Quantum Max Cut on a graph with 7 vertices and 12 edges

On 7 qubits, hᵢⱼ = (1 − SWAPᵢⱼ)/2 projects on a singlet. Bound the top eigenvalue λ of Σ hᵢⱼ over the 12 edges 1–2, 1–6, 2–3, 2–4, 2–6, 3–4, 3–6, 4–5, 4–6, 4–7, 5–6, 6–7.

Bounds are rounded outwards (lower ones down, upper ones up). Percentages come from the printed bounds, and the share of λ that the matching achieves is rounded down.

Any state's score bounds λ from below. A maximum cut, {1,2,3,5,7} | {4,6}, misses 1–2, 2–3, 4–6, and scores 9/2 as a product state. Singlets on the matching 2–3, 4–7, 5–6 leave 1/4 on the other edges, and score 3 + 9/4 = 5.25.

From above, a star of d edges has Σh ≤ (d+1)/2, so the positive parts of 2⟨h⟩ − 1 form a fractional matching. Its dual, yᵢ + yⱼ ≥ 1 with y = 1 on {2,4,6} (0 elsewhere), gives λ ≤ (12 + 3)/2 = 7.5.

Squares of Hermitian operators are nonnegative, and expand by h² = h and {hᵢⱼ, hᵢₖ} = (hᵢⱼ + hᵢₖ − hⱼₖ)/2.
  (5 − 3(h₁₂ + h₂₃) − h₂₄ − 2h₂₆)² = 25 − 12(h₁₂ + h₂₃) − 5h₂₄ − 9h₂₆ − 4.5h₁₃ − 1.5(h₁₄ + h₃₄) − 3(h₁₆ + h₃₆) − h₄₆, weight 14
  (10 − 2h₂₄ − 3h₃₄ − 5(h₄₅ + h₄₆ + h₄₇))² = 100 − 18h₂₄ − 25.5h₃₄ − 37.5(h₄₅ + h₄₆ + h₄₇) − 3h₂₃ − 5(h₂₅ + h₂₆ + h₂₇) − 7.5(h₃₅ + h₃₆ + h₃₇) − 12.5(h₅₆ + h₅₇ + h₆₇), weight 7
  (6 − 2(h₁₆ + h₃₆) − 3(h₅₆ + h₆₇))² = 36 − 12(h₁₆ + h₃₆) − 16.5(h₅₆ + h₆₇) − 2h₁₃ − 3(h₁₅ + h₁₇ + h₃₅ + h₃₇) − 4.5h₅₇, weight 3
  (7 − 2h₁₆ − 3(h₃₆ + h₅₆ + h₆₇))² = 49 − 15h₁₆ − 21(h₃₆ + h₅₆ + h₆₇) − 3(h₁₃ + h₁₅ + h₁₇) − 4.5(h₃₅ + h₃₇ + h₅₇), weight 6
  (3 − 2(h₁₂ + h₁₆ + h₂₆))² = 9 − 6(h₁₂ + h₁₆ + h₂₆), weight 16
  (3 − 2(h₂₃ + h₂₄ + h₃₄))² = 9 − 6(h₂₃ + h₂₄ + h₃₄), weight 11
  (3 − 2(h₂₃ + h₂₆ + h₃₆))² = 9 − 6(h₂₃ + h₂₆ + h₃₆), weight 1
The weighted sum is ≥ 0, with constant 14×25 + 7×100 + 3×36 + 6×49 + 16×9 + 11×9 + 9 = 1704. Dropping non-edges, each coefficient of −h should reach 263:
  1–2: 14×12 + 16×6 = 264
  1–6: 14×3 + 3×12 + 6×15 + 16×6 = 264
  2–3: 14×12 + 7×3 + 11×6 + 6 = 261, short by 2
  2–4: 14×5 + 7×18 + 11×6 = 262, short by 1
  2–6: 14×9 + 7×5 + 16×6 + 6 = 263
  3–4: 14×1.5 + 7×25.5 + 11×6 = 265.5
  3–6: 14×3 + 7×7.5 + 3×12 + 6×21 + 6 = 262.5, short by 0.5
  4–5, 4–7: 7×37.5 = 262.5, short by 0.5 each
  4–6: 14×1 + 7×37.5 = 276.5
  5–6, 6–7: 7×12.5 + 3×16.5 + 6×21 = 263
Since h ≤ 1, λ ≤ (1704 + 4.5)/263 < 6.4962.

Diagonalization certifies 6.12885 ≤ λ ≤ 6.12886. Measured from the lower end, the stars are 22% off and these squares 6.0%. At level k of a hierarchy, a semidefinite program finds the best sum of squares of degree-k polynomials in Paulis or swaps:
  Pauli level 1 (16 moments): λ ≤ 8.1458, 33% off
  swap level 1 (81 moments): λ ≤ 6.1583, 0.48% off
  Pauli level 2 (81 moments): λ ≤ 6.1302, 0.022% off
  swap level 2 (141 moments, 0.8 s): λ ≤ 6.12886, <0.001% off

Uncertified ⟨h⟩ at swap level 1 (in brackets, the top eigenstate), for one edge of each symmetry class: 0.87 (0.89) on 1–2, 0.42 (0.42) on 1–6, 0.53 (0.54) on 2–3, 0.36 (0.29) on 2–4, 0.17 (0.15) on 2–6, 0.48 (0.50) on 3–4, 0.63 (0.64) on 3–6, 0.70 (0.71) on 4–5, 0.04 (0.03) on 4–6, 0.63 (0.63) on 5–6.

Total spin 7/2 scores 0. For each lower total spin S, the top eigenvalue, and its bound from swap level 1 with ⟨hS²⟩ = S(S+1)⟨h⟩ imposed:
  S = 5/2, irrep [6,1], dimension 7 − 1 = 6: 3.5; bound 3.501
  S = 3/2, irrep [5,2], dimension 21 − 7 = 14: x/2 ≈ 5.554, where x⁴ − 35x³ + 453x² − 2569x + 5388 = 0; bound 5.554
  S = 1/2, irrep [4,3], dimension 35 − 21 = 14: 6.129; bound 6.135
Only S = 1/2 has a bound reaching λ.

By the printed squares alone, the matching achieves 5.25/6.4962 ≥ 80.8% of λ.